How low can the lattice energy of rigid-ion Mn₂V₂S₇ be, over all crystal structures?

Ions are modelled as classical hard spheres with central point charges: Mn²⁺ of radius 0.85 Å, V⁵⁺ of radius 0.45 Å and S²⁻ of radius 1.85 Å. Two ions that don't overlap have the energy Z_i Z_j/r, with r in Å, so the unit is e²/(4πε₀ Å), about 14.4 eV. The radii only define a model, which needn't reproduce a real compound. Bound E₀, the infimum of the Ewald energy per formula unit over all periodic arrangements with the composition Mn₂V₂S₇, at any density and with any cell.

Bounds are rounded outwards (lower ones down, upper ones up). Gaps come from the printed bounds.

Onsager spreads each charge over its ion's surface. By Newton's theorem no pair energy changes, and the total with the self-energies Z²/(2R) is a nonnegative field energy. So E₀ ≥ −(8/0.85 + 50/0.45 + 28/1.85)/2 ≈ −(9.4118 + 111.1111 + 15.1351)/2 ≥ −67.9. Shells of like sign may overlap, since that only lowers their repulsion. So the cations' shells can grow by δ if the anions' shrink by δ. The best δ solves 8/(0.85 + δ)² + 50/(0.45 + δ)² = 28/(1.85 − δ)², and δ = 0.89 gives E₀ ≥ −(8/1.74 + 50/1.34 + 28/0.96)/2 ≈ −(4.5977 + 37.3134 + 29.1667)/2 ≥ −35.6.

The contact distances are Mn–Mn 1.7, Mn–V 1.3, Mn–S 2.7, V–V 0.9, V–S 2.3, S–S 3.7, and the radius ratios are 0.46 and 0.24. Each structure type (or its antitype) below has its free parameters tuned within a range and is shrunk until ions touch. Only the nearest shells are listed.
type | S around Mn | S around V | touching, to 0.5% | volume (Å³) | E, at most
pyrochlore | 2 at 3.02, 6 at 3.59 | 6 at 2.62, 6 at 5.02 | S–S | 341 | −24.98
The first is Fd-3m (origin choice 1) with a = 13.97, Mn at (5/8, 5/8, 5/8), V at (1/8, 1/8, 1/8), S at (0.188, 0, 0) and (1/2, 1/2, 1/2).
The pyrochlore type lies 10.62 above the better smearing bound. No shells overlap in it, so all of that is field energy.

More generally, replace each pair energy by a smooth h_ij(r) that is no larger beyond contact. If the matrix of Fourier transforms ĥ_ij(k) is positive semidefinite, the sum of h over all pairs and self-pairs is a sum of squares over k, so E₀ ≥ −[2h_MnMn(0) + 2h_VV(0) + 7h_SS(0)]/2. A semidefinite program takes h_ij as a Gaussian-smoothed pair energy plus a polynomial in r² times a Gaussian, and interval arithmetic verifies it. Its dual is the relaxed optimum, a set of neighbour shells (uncertified, and counted only above 0.02 neighbours) that no crystal need have. Gaps are relative to the best lattice energy found.
method | S touching Mn | S touching V | h_MnMn(0), h_VV(0), h_SS(0) | lower bound | gap | seconds (per Gaussian width)
ionic radii | – | – | 4.706, 55.556, 2.162 | −67.9 | 172% | –
shifted radii | – | – | 2.299, 18.657, 4.167 | −35.6 | 43% | –
degree 3 | 2.72 | 6.59 | 1.7526, 13.1956, 4.0888 | −29.26 | 17% | 1.2
degree 7 | 2.37 | 6.05 | 1.723, 12.968, 3.933 | −28.46 | 14% | 2.8
degree 15 | 2.36 | 6 | 1.726, 13.004, 3.904 | −28.40 | 14% | 5.3
degree 23 | 2.36 | 6 | 1.726, 13.005, 3.904 | −28.40 | 14% | 8.0
So −28.40 ≤ E₀ ≤ −24.98.

nearest shells | relaxed optimum | pyrochlore type
Mn around Mn | 0.73 at 5.18, 4.75 at 6.35 | 6 at 4.94, 12 at 8.55
V around Mn | 2.78 at 4.81, 0.33 at 5.92 | 6 at 4.94, 6 at 6.98
S around Mn | 2.36 at 2.70, 9.08 at 5.33 | 2 at 3.02, 6 at 3.59
V around V | 7.31 at 4.45, 6.11 at 5.50 | 6 at 4.94, 12 at 8.55
S around V | 6 at 2.30, 27.1 at 4.94 | 6 at 2.62, 6 at 5.02
S around S | 12.3 at 3.70, 14.2 at 5.71 | 6.86 at 3.70–3.71, 1.71 at 4.36
Without the hard cores between like charges, the bound falls to −31.83, and the optimum has S–S pairs at 2.55.